The head of the 2 ← 0 band of ⁹Be²⁷Al⁺

For the ¹Σ⁺ state of ⁹Be²⁷Al⁺, let ρ = r/(2.837 Å) > 0 be the scaled bond length and z = 1 − 1/ρ. At rotational quantum number J, in cm⁻¹,

H_J = 0.31(−d²/dρ² + J(J + 1)/ρ²) + V, V = 48160z² − 55600z³ − 18500z⁴ − 53500z⁵ + 450000z⁶.

The constant B = 0.31 belongs to the reduced mass 6.7557 u. V was fitted to B3LYP/def2-TZVPP energies from 2.42 to 3.70 Å (rms error 1 cm⁻¹ about its unrounded minimum) and made to keep a single well outside that range; the rounded numbers define H_J.

Its eigenvalues are E(v, J), v = 0, 1, …. The R branch has lines R(J) = E(2, J + 1) − E(0, J). Find a J at which they stop rising and turn back, and prove it. All claims are about this model, not about experiment.

Bounds, including derived ones, are rounded outwards (lower ones down, upper ones up). Widths come from the rounded bounds, not all of which are printed.

An uncertified grid solution has rotational constants B₀ = 0.30744 and B₂ = 0.29716. With m = J + 1 the lines are then near 471.16 + 0.6046m − 0.01028m², highest at J ≈ 28.4. The centrifugal term −4Dm³, with D = 0.31²/48160 = 2.00×10⁻⁶, moves this to 27.46, and the grid's own lines peak at J = 27. A proof needs opposite signs for

R(27) − R(26) = E(2, 28) − E(2, 27) − E(0, 27) + E(0, 26),
R(28) − R(27) = E(2, 29) − E(2, 28) − E(0, 28) + E(0, 27).

Upper bounds alone decide neither. Sharp lower bounds up to v = 2 need a rough one on v = 3. Sturm's theorem gives V ≥ 30700z² on z < 1. This Kratzer potential has the exact levels 30700·(1 − g/n²), with g = 30700/0.31 = 99032.2581 and n = v + ½ + √(g + (J + ½)²). Hence E(3, 26) ≥ 880.7 (n = 319.307707), E(3, 27) ≥ 896.7 (n = 319.393191), E(3, 28) ≥ 913.2 (n = 319.481816) and E(3, 29) ≥ 930.3 (n = 319.573580).

At J = 28, the 3 functions ρ^(384.6 + k) exp(−377ρ), k = 0, 1, 2, have Ritz values θ = 369.869, 604.384, 833.169, rounded up. The residuals (H − θᵢ)φᵢ of the Ritz vectors have the Gram matrix

G ≈ [40.922, −21.709, 12.960; −21.709, 169.30, −77.967; 12.960, −77.967, 392.12].

The distances to 913.2 are d = 543.33, 308.82, 80.032. Lehmann's lower bounds are the eigenvalues of the matrix form of Temple's formula,

θᵢδᵢⱼ − Gᵢⱼ/√(dᵢdⱼ) ≈ [369.793, 0.053, −0.062; 0.053, 603.835, 0.496; −0.062, 0.496, 828.269],

namely E(0, 28) ≥ 369.793, E(1, 28) ≥ 603.833 and E(2, 28) ≥ 828.269.

The table's first two rows take their upper bounds from ρ^384.6 to ρ^386.6, times exp(−377ρ), and each later row adds one power at either end. Widths of enclosures are relative to 2B = 0.62, the spacing of lines near the band's origin. Bounds that are not printed are kept to 7 decimals. Lehmann's times leave out optimizing the Kratzer potential and the exponents.

lower bounds | width of E(0, 28) | width of E(2, 28) | R(27) − R(26) | R(28) − R(27) | time
Kratzer | 3870% | 17300% | [−132, 132] | [−131, 132] | 200 ms
Lehmann, 3 functions | 12% | 790% | [−5.0, 5.1] | [−6, 5] | 20 ms
Lehmann, 5 functions | 0.037% | 750% | [−4.7, 4.8] | [−4.7, 4.7] | 20 ms
Lehmann, 7 functions | 0.0019% | 2.8% | [0.001, 0.038] | [−0.021, 0.016] | 30 ms
Lehmann, 9 functions | 4.8×10⁻⁵% | 0.11% | [0.0187, 0.0201] | [−0.0035, −0.0018] | 30 ms
Lehmann, 11 functions | 1.6×10⁻⁵% | 0.0060% | [0.019438, 0.019511] | [−0.002656, −0.002579] | 40 ms
Lehmann, 13 functions | 1.6×10⁻⁵% | 4.8×10⁻⁵% | [0.0194745, 0.0194753] | [−0.0026172, −0.0026164] | 50 ms

Both signs are first decided with 9 functions. The last row gives

J | E(0, J) | E(2, J + 1) | R(J)
26 | [336.3292885, 336.3292886] | [816.1485823, 816.1485826] | [479.8192937, 479.8192941]
27 | [352.7736476, 352.7736477] | [832.6124163, 832.6124166] | [479.8387686, 479.8387690]
28 | [369.8146990, 369.8146991] | [849.6508509, 849.6508512] | [479.8361518, 479.8361522]

So the R branch of ⁹Be²⁷Al⁺ turns back at J = 27, about 8.68 cm⁻¹ above the band's origin. The rigid estimate 28.4 is 1 line too late, and the corrected one, 27.46, names the right line.

Gaps and ratios use the printed bounds unless stated. Intermediate decimals and uncertified values are each rounded from full precision.